Building the Kantorovich potential of four electrons on 9 sites of a square lattice

A finite lattice model has four electrons, at most one per site. The sites are A (1,0), B (2,0), C (0,1), D (3,1), E (0,2), F (1,2), G (2,2), H (3,2), J (2,3):

    A B
  C     D
  E F G H
      J

The Coulomb pair energy 60/r is rounded to w = 60, 42, 30, 27, 21, 20, 19 at squared distances r² = 1, 2, 4, 5, 8, 9, 10. The mean occupations are ρ = A 0.6, B 0.5, C 0.6, D 0.2, E 0.4, F 0.2, G 0.3, H 0.6, J 0.6. A plan is a mixture of configurations (lists of occupied sites) with these means, and V is the least mean repulsion of any plan. No quantum state with these occupations has less.

The pair energies are
   B  C  D  E  F  G  H  J
A 60 42 27 27 30 27 21 19
B    27 42 21 27 30 27 20
C       20 60 42 27 19 21
D          19 27 42 60 27
E             60 30 20 27
F                60 30 42
G                   60 60
H                      42

Given any potential u on the sites, call a configuration's repulsion minus its sum of u its net energy. If c is the lowest of the 126 net energies, averaging gives V ≥ c + Σ u_i ρ_i. Start from the Hartree potential Σ_{j≠i} w_ij ρ_j, rounded: u = A 110, B 112, C 107, D 127, E 116, F 147, G 152, H 107, J 102. The lowest is ADEG, with c = 172 − 110 − 127 − 116 − 152 = −333, so V ≥ −333 + 458.4 = 125.4.

If every lowest configuration has at most k electrons in a set S, but ρ(S) > k, raising u on S by δ gains δ(ρ(S) − k), until a fuller configuration ties. Each step scans many sets for an S with a large gain. It lists the configurations that are lowest, then one that ties with them soonest and its present net energy.
1. S = ABCEHJ has ρ = 3.3 but gets 2 from ADEG. ADEJ has 3 there, at 146 − 110 − 127 − 116 − 102 = −309, so δ = 24. Now u = (134, 136, 131, 127, 140, 147, 152, 131, 126), c = −381, V ≥ 156.6.
2. S = ABCFGJ has ρ = 2.8 but gets 2 from ADEG, ADEJ. BCFH has 3 there, at 172 − 136 − 131 − 147 − 131 = −373, so δ = 8. Now u = (142, 144, 139, 127, 140, 155, 160, 131, 134), c = −397, V ≥ 163.
3. S = ACGHJ has ρ = 2.7 but gets 2 from ADEG, ADEJ, BCFH. BCGJ has 3 there, at 185 − 144 − 139 − 160 − 134 = −392, so δ = 5. Now u = (147, 144, 144, 127, 140, 155, 165, 136, 139), c = −407, V ≥ 166.5.
4. S = AC has ρ = 1.2 but gets 1 from ADEG, ADEJ, BCFH, BCGJ, BCHJ. ACHJ has 2 there, at 164 − 147 − 144 − 136 − 139 = −402, so δ = 5. Now u = (152, 144, 149, 127, 140, 155, 165, 136, 139), c = −412, V ≥ 167.5.
5. S = AB has ρ = 1.1 but gets 1 from ACHJ, ADEG, ADEJ, BCFH, BCGJ, BCHJ. ABEG has 2 there, at 195 − 152 − 144 − 140 − 165 = −406, so δ = 6. Now u = (158, 150, 149, 127, 140, 155, 165, 136, 139), c = −418, V ≥ 168.1.
6. S = EFGHJ has ρ = 2.1 but gets 2 from ABEG, ACHJ, ADEG, ADEJ, BCFH, BCGJ, BCHJ. AEHJ has 3 there, at 156 − 158 − 140 − 136 − 139 = −417, so δ = 1. Now u = (158, 150, 149, 127, 141, 156, 166, 137, 140), c = −420, V ≥ 168.2.

The lowest configurations can now be mixed into ρ, and such a plan attains the bound:
probability | configuration | repulsion | sum of u
0.2 | ACHJ | 42 + 21 + 19 + 19 + 21 + 42 = 164 | 584
0.2 | BCFH | 27 + 27 + 27 + 42 + 19 + 30 = 172 | 592
0.1 | ABEG | 60 + 27 + 27 + 21 + 30 + 30 = 195 | 615
0.1 | ADEG | 27 + 27 + 27 + 19 + 42 + 30 = 172 | 592
0.1 | ADEJ | 27 + 27 + 19 + 19 + 27 + 27 = 146 | 566
0.1 | AEHJ | 27 + 21 + 19 + 20 + 27 + 42 = 156 | 576
0.1 | BCGJ | 27 + 30 + 20 + 27 + 21 + 60 = 185 | 605
0.1 | BCHJ | 27 + 27 + 20 + 19 + 21 + 42 = 156 | 576
Hence V = 0.2·164 + 0.2·172 + 0.1·195 + 0.1·172 + 0.1·146 + 0.1·156 + 0.1·185 + 0.1·156 = 168.2, which is 60.6 below the mean field, Σ_{i<j} w_ij ρ_i ρ_j = 228.8. Relative to that 60.6, the gap was 71% initially, 19% after step 1, 2.8% after step 3 and 0.17% after step 5.

A state with this density exceeds V by its mean net energy above c. The next configurations are ACDJ (2 above), ACGJ (3 above), AEGH (3 above), ACFH (4 above), BCFJ (4 above) and ABEJ (5 above), which ties with two others. So any state with this density, quantum or classical, whose repulsion is at most 168.4 has at least 90% of its probability on the eight lowest ones.